A lower bound worked in full for FBO with O–B–F at 135°, (4e, 4o)

The model geometry is linear, with these bond lengths in Å: B–O 1.21; B–F 1.28. From there the angle O–B–F is set to 135°. H is the Coulomb Hamiltonian of 4 electrons in the 4 natural orbitals of a ¹A′ CASSCF/cc-pVDZ solution, with 9 inner orbitals (8 a′, 1 a″) kept full.

Orbitals (Cs labels; main atomic weights):
1 (a″): π(B–O); O 2p 78%, B 2p 20%
2 (a′): in-plane π(B–O); O 2p 71%, B 2p 20%
3 (a′): in-plane π*(B–O); B 2p 44%, O 2p 26%
4 (a″): π*(B–O); B 2p 63%, O 2p 19%, non-valence 14%

With E_pq = Σ_σ a†_pσ a_qσ, and leaving out the constant energy of the nuclei and inner orbitals, H = Σ h_pq E_pq + ½ Σ (pq|rs)(E_pq E_rs − δ_qr E_ps). The integrals below, rounded to whole millihartrees (mEh), define this finite model, whose lower bounds say nothing about the continuum. Those not related to them by permutation symmetry are zero.
h₁₁ = −2281, h₂₂ = −2270, h₃₃ = −1650, h₄₄ = −1498, h₁₄ = −426, h₂₃ = 438
(11|11) = 645, (22|22) = 618, (33|33) = 590, (44|44) = 556, (11|22) = 570, (11|33) = 519, (11|44) = 566, (22|33) = 570, (22|44) = 522, (33|44) = 515
(12|12) = 30, (13|13) = 19, (14|14) = 163, (23|23) = 182, (24|24) = 23, (34|34) = 34
(11|14) = 168, (11|23) = −150, (12|13) = −9, (12|24) = 3, (12|34) = −25, (13|24) = −19, (13|34) = 1, (14|22) = 126, (14|23) = −135, (14|33) = 88, (14|44) = 106, (22|23) = −136, (23|33) = −70, (23|44) = −88, (24|34) = 7

Enclose its lowest singlet energy E by a trial state and a certificate short enough to check.

Energy bounds are rounded outwards (lower ones down, upper ones up), and floors on eigenvalues and the certificate's constant are rounded down. Gaps come from the printed energies.

The determinant Φ with occupations |2200⟩ has E₀ = 2h₁₁ + 2h₂₂ + (11|11) + (22|22) + 4(11|22) − 2(12|12) = −5619. These orthogonal functions have its spin:
E₃₂E₄₁Φ, with squared norm 4 and coupling to Φ −2(13|24) + 4(14|23) = −502
E₃₂²Φ/2, with coupling to Φ (23|23) = 182, lies −2h₂₂ + 2h₃₃ − (22|22) + (33|33) − 4(11|22) + 4(11|33) + 2(12|12) − 2(13|13) = 1030 above it
E₄₁²Φ/2, with coupling to Φ (14|14) = 163
E₃₁²E₄₂²Φ/4, with coupling to Φ 0
On Φ and these, H − E₀ has the lower triangle [0; −502, 5896; 182, −490, 1030; 163, −490, 0, 1299; 0, −502, 163, 182, 2461]. The coefficients 1, 0.06, −0.14, −0.1, 0.03 give E ≤ −5619 − 77.3379/1.0449 ≤ −5693.01. Full CI, which is numerically exact, gives E ≤ −5696.413, so the correlation energy E₀ − E is 77.413 mEh.

On 4 electrons, H is a sum over pairs of K = (h + h′)/3 + v, where h and h′ act on the pair's two electrons and v is their repulsion. A singlet has on average 3 singlet and 3 triplet pairs. Each costs at least K's lowest eigenvalue for its spin (the D condition). The normalized pair 11 has 2×(−2281)/3 + 645 = −875.7, and 12 has (−2281 − 2270)/3 + 570 ± 30. Here are K's blocks, as rounded lower triangles, each with a floor on its eigenvalues that was proved by exact elimination.
Singlet 11, 14, 22, 23, 33, 44: [−875.7; 36.8, −530.7; 30.0, 4.2, −895.3; −12.7, −44.0, 14.1, −554.7; 19.0, 1.4, 182.0, 107.5, −510.0; 163.0, −50.9, 23.0, 9.9, 34.0, −442.7] ≥ −976.1
Singlet 12, 13, 24, 34: [−917.0; −13.0, −772.3; −13.0, −160.0, −711.0; −154.0, −53.0, 65.0, −500.3] ≥ −973.6
Triplet 12, 13, 24, 34: [−977.0; 5.0, −810.3; 19.0, 110.0, −757.0; 116.0, 55.0, 51.0, −568.3] ≥ −1008.7
Triplet 14, 23: [−856.7; −6.0, −918.7] ≥ −919.3
So E ≥ −3×976.1 − 3×1008.7 = −5954.4, a gap of 333% of the correlation energy.

Holes give the Q condition. The full shell has the Fock elements F₁₁ = −2281 + 645 + 2×570 − 30 + 2×519 − 19 + 2×566 − 163 = 1462, F₂₂ = −2270 + 618 + 2×570 − 30 + 2×570 − 182 + 2×522 − 23 = 1437, F₃₃ = −1650 + 590 + 2×519 − 19 + 2×570 − 182 + 2×515 − 34 = 1913, F₄₄ = −1498 + 556 + 2×566 − 163 + 2×522 − 23 + 2×515 − 34 = 2044, F₁₄ = 272 and F₂₃ = −242, and the energy tr(h + F) = −843. Its 4 holes have −F for h and the same repulsion, and form 3 singlet and 3 triplet pairs.
Singlet 11, 14, 22, 23, 33, 44: [−329.7; 109.4, −439.7; 30.0, 4.2, −340.0; −12.7, −44.0, −78.3, −364.7; 19.0, 1.4, 182.0, 15.1, −685.3; 163.0, 21.7, 23.0, 9.9, 34.0, −806.7] ≥ −862.2
Singlet 12, 13, 24, 34: [−366.3; −78.3, −587.0; 38.3, −160.0, −615.3; −154.0, −1.7, −0.3, −770.0] ≥ −825.6
Triplet 12, 13, 24, 34: [−426.3; −60.3, −625.0; −32.3, 110.0, −661.3; 116.0, 3.7, −14.3, −838.0] ≥ −871.2
Triplet 14, 23: [−765.7; −6.0, −728.7] ≥ −766.7
So E ≥ −843 − 3×862.2 − 3×871.2 = −6043.2, a gap of 448%.

Subtracting squares first does better. Let γ_pq = ⟨E_pq⟩ and Γ_pq,rs = Σ_στ ⟨a†_pσ a†_qτ a_sτ a_rσ⟩ = Γ_qp,sr = Γ_rs,pq in a real state, so that ⟨H⟩ = Σ h_pq γ_pq + ½ Σ (pr|qs) Γ_pq,rs. ‖B‖² is ⟨B†B⟩ summed over any spin components, and P†_pq = a†_p↑a†_q↓ + a†_q↑a†_p↓ (one term if p = q).
s₁ = ‖E₁₄ − 0.57E₂₃ − 0.23E₃₂ + 0.21E₄₁‖² = 0.0441γ₁₁ + 0.0529γ₂₂ + 0.3249γ₃₃ + γ₄₄ + 1.0441Γ₁₄,₄₁ + 0.3778Γ₂₃,₃₂ + 0.42Γ₁₁,₄₄ − 0.6994Γ₁₂,₄₃ − 1.2366Γ₁₃,₄₂ + 0.2622Γ₂₂,₃₃
s₂ = ‖E₂₃ + 0.33E₄₄ + 0.16E₃₂ − 0.13E₄₁‖² = 0.0169γ₁₁ + 0.0256γ₂₂ + γ₃₃ + 0.1089γ₄₄ − 0.0858γ₁₄ + 0.0169Γ₁₄,₄₁ + 1.0256Γ₂₃,₃₂ + 0.1089Γ₄₄,₄₄ − 0.26Γ₁₂,₄₃ − 0.0416Γ₁₃,₄₂ − 0.0858Γ₁₄,₄₄ + 0.32Γ₂₂,₃₃ + 0.7656Γ₂₄,₃₄
s₃ = ‖P†₁₂ − 0.25P†₁₃ − 0.15P†₃₄‖² = 2.17 − 1.0625γ₁₁ − γ₂₂ − 0.085γ₃₃ − 0.0225γ₄₄ − 0.075γ₁₄ + 0.5γ₂₃ + Γ₁₂,₁₂ + Γ₁₂,₂₁ + 0.0625Γ₁₃,₁₃ + 0.0625Γ₁₃,₃₁ + 0.0225Γ₃₄,₃₄ + 0.0225Γ₃₄,₄₃ − 0.5Γ₁₂,₁₃ − 0.5Γ₁₂,₃₁ − 0.3Γ₁₂,₃₄ − 0.3Γ₁₂,₄₃ + 0.075Γ₁₃,₃₄ + 0.075Γ₁₃,₄₃
s₄ = ‖P†₁₁ + 0.26P†₁₄ + 0.11P†₄₄‖² = 1.1473 − 1.0676γ₁₁ − 0.0797γ₄₄ − 0.5772γ₁₄ + 0.5Γ₁₁,₁₁ + 0.0676Γ₁₄,₁₄ + 0.0676Γ₁₄,₄₁ + 0.00605Γ₄₄,₄₄ + 0.52Γ₁₁,₁₄ + 0.11Γ₁₁,₄₄ + 0.0572Γ₁₄,₄₄
s₅ = ‖P†₂₂ + 0.17P†₃₃ + 0.15P†₁₁ + 0.06P†₄₄‖² = 1.055 − 0.0225γ₁₁ − γ₂₂ − 0.0289γ₃₃ − 0.0036γ₄₄ + 0.01125Γ₁₁,₁₁ + 0.5Γ₂₂,₂₂ + 0.01445Γ₃₃,₃₃ + 0.0018Γ₄₄,₄₄ + 0.15Γ₁₁,₂₂ + 0.0255Γ₁₁,₃₃ + 0.009Γ₁₁,₄₄ + 0.17Γ₂₂,₃₃ + 0.06Γ₂₂,₄₄ + 0.0102Γ₃₃,₄₄
s₆ = ‖E₂₁ − 0.95E₃₄ − 0.69E₁₃‖² = γ₁₁ + 0.4761γ₃₃ + 0.9025γ₄₄ + Γ₁₂,₂₁ + 0.4761Γ₁₃,₃₁ + 0.9025Γ₃₄,₄₃ − 1.38Γ₁₁,₂₃ − 1.9Γ₁₃,₂₄ + 1.311Γ₁₄,₃₃
s₇ = ‖E₁₃ − 0.39E₃₄ + 0.32E₂₁‖² = 0.1024γ₁₁ + γ₃₃ + 0.1521γ₄₄ + 0.1024Γ₁₂,₂₁ + Γ₁₃,₃₁ + 0.1521Γ₃₄,₄₃ + 0.64Γ₁₁,₂₃ − 0.2496Γ₁₃,₂₄ − 0.78Γ₁₄,₃₃
s₈ = ‖P†₁₁ − 0.16P†₂₂ + 0.13P†₄₄ + 0.03P†₃₃‖² = 1.0434 − γ₁₁ − 0.0256γ₂₂ − 0.0009γ₃₃ − 0.0169γ₄₄ + 0.5Γ₁₁,₁₁ + 0.0128Γ₂₂,₂₂ + 0.00045Γ₃₃,₃₃ + 0.00845Γ₄₄,₄₄ − 0.16Γ₁₁,₂₂ + 0.03Γ₁₁,₃₃ + 0.13Γ₁₁,₄₄ − 0.0048Γ₂₂,₃₃ − 0.0208Γ₂₂,₄₄ + 0.0039Γ₃₃,₄₄

In ⟨H⟩ − 268s₁ − 159s₂ − 48.9s₃ − 170.3s₄ − 182s₅ − 45.3s₆ − 61.6s₇ − 3s₈, these coefficients change:
constant: −2.17×48.9 − 1.1473×170.3 − 1.055×182 − 1.0434×3 ≥ −496.64
γ₁₁: −2281 − 0.0441×268 − 0.0169×159 + 1.0625×48.9 + 1.0676×170.3 + 0.0225×182 − 45.3 − 0.1024×61.6 + 3 ≈ −2106.25
γ₂₂: −2270 − 0.0529×268 − 0.0256×159 + 48.9 + 182 + 0.0256×3 ≈ −2057.27
γ₃₃: −1650 − 0.3249×268 − 159 + 0.085×48.9 + 0.0289×182 − 0.4761×45.3 − 61.6 + 0.0009×3 ≈ −1969.82
γ₄₄: −1498 − 268 − 0.1089×159 + 0.0225×48.9 + 0.0797×170.3 + 0.0036×182 − 0.9025×45.3 − 0.1521×61.6 + 0.0169×3 ≈ −1818.19
γ₁₄: −852 + 0.0858×159 + 0.075×48.9 + 0.5772×170.3 ≈ −736.39
γ₂₃: 876 − 0.5×48.9 = 851.55
Γ₁₁,₁₁: 322.5 − 0.5×170.3 − 0.01125×182 − 0.5×3 ≈ 233.8
Γ₁₂,₁₂: 570 − 48.9 = 521.1
Γ₁₂,₂₁: 30 − 48.9 − 45.3 − 0.1024×61.6 ≈ −70.51
Γ₁₃,₁₃: 519 − 0.0625×48.9 ≈ 515.94
Γ₁₃,₃₁: 19 − 0.0625×48.9 − 0.4761×45.3 − 61.6 ≈ −67.22
Γ₁₄,₁₄: 566 − 0.0676×170.3 ≈ 554.49
Γ₁₄,₄₁: 163 − 1.0441×268 − 0.0169×159 − 0.0676×170.3 ≈ −131.02
Γ₂₂,₂₂: 309 − 0.5×182 − 0.0128×3 ≈ 217.96
Γ₂₃,₃₂: 182 − 0.3778×268 − 1.0256×159 ≈ −82.32
Γ₃₃,₃₃: 295 − 0.01445×182 − 0.00045×3 ≈ 292.37
Γ₃₄,₃₄: 515 − 0.0225×48.9 ≈ 513.9
Γ₃₄,₄₃: 34 − 0.0225×48.9 − 0.9025×45.3 − 0.1521×61.6 ≈ −17.35
Γ₄₄,₄₄: 278 − 0.1089×159 − 0.00605×170.3 − 0.0018×182 − 0.00845×3 ≈ 259.3
Γ₁₁,₁₄: 336 − 0.52×170.3 ≈ 247.44
Γ₁₁,₂₂: 30 − 0.15×182 + 0.16×3 = 3.18
Γ₁₁,₂₃: −18 + 1.38×45.3 − 0.64×61.6 = 5.09
Γ₁₁,₃₃: 19 − 0.0255×182 − 0.03×3 ≈ 14.27
Γ₁₁,₄₄: 163 − 0.42×268 − 0.11×170.3 − 0.009×182 − 0.13×3 ≈ 29.68
Γ₁₂,₁₃: −300 + 0.5×48.9 = −275.55
Γ₁₂,₃₁: −18 + 0.5×48.9 = 6.45
Γ₁₂,₃₄: −38 + 0.3×48.9 = −23.33
Γ₁₂,₄₃: −270 + 0.6994×268 + 0.26×159 + 0.3×48.9 ≈ −26.55
Γ₁₃,₂₄: −50 + 1.9×45.3 + 0.2496×61.6 ≈ 51.45
Γ₁₃,₃₄: 2 − 0.075×48.9 ≈ −1.67
Γ₁₃,₄₂: −270 + 1.2366×268 + 0.0416×159 ≈ 68.02
Γ₁₃,₄₃: 176 − 0.075×48.9 ≈ 172.33
Γ₁₄,₃₃: 2 − 1.311×45.3 + 0.78×61.6 ≈ −9.34
Γ₁₄,₄₄: 212 + 0.0858×159 − 0.0572×170.3 ≈ 215.9
Γ₂₂,₃₃: 182 − 0.2622×268 − 0.32×159 − 0.17×182 + 0.0048×3 ≈ 29.92
Γ₂₂,₄₄: 23 − 0.06×182 + 0.0208×3 ≈ 12.14
Γ₂₄,₃₄: −176 − 0.7656×159 ≈ −297.73
Γ₃₃,₄₄: 34 − 0.0102×182 − 0.0039×3 ≈ 32.13
Sharing each, unrounded, among its equal moments gives new integrals, and a new K.
Singlet 11, 14, 22, 23, 33, 44: [−936.56; 1.40, −884.68; 3.18, 4.24, −935.59; 3.60, −44.00, 8.38, −854.68; 14.27, −6.60, 29.92, 101.72, −728.48; 29.68, −20.90, 12.14, 9.90, 32.13, −693.52] ≥ −941.01
Singlet 12, 13, 24, 34: [−937.25; 7.38, −909.97; 6.27, 59.73, −746.82; −24.94, −37.40, 0.06, −766.12] ≥ −941.02
Triplet 12, 13, 24, 34: [−796.23; 0.93, −775.52; −0.27, −8.29, −792.82; 1.61, 35.73, −13.94, −731.42] ≥ −796.33
Triplet 14, 23: [−622.64; −6.00, −690.04] ≥ −690.58
So E ≥ −496.64 − 3×941.02 − 3×796.33 = −5708.69, a gap of 16%, and with the short trial state −5708.69 ≤ E ≤ −5693.01.

What each square buys, with the weights optimized afresh each time:
square | E ≥ with those up to it | E ≥ with all but it
s₁ | −5828.2 | −5900
s₂ | −5812.6 | −5741.5
s₃ | −5810.0 | −5771.1
s₄ | −5763.0 | −5769.7
s₅ | −5738.2 | −5762.9
s₆ | −5728.8 | −5737.5
s₇ | −5708.5 | −5728.8
s₈ | −5708.5 | −5708.5

A semidefinite program over all squares of aa, a†a† and a†a (DQG) certifies −5698.55 (a gap of 2.8%, in 0.02 s). Adding T1 and T2′, the sums of two squares of cubic operators whose three-electron terms cancel, gives −5696.845 (a gap of 0.56%, in 0.05 s).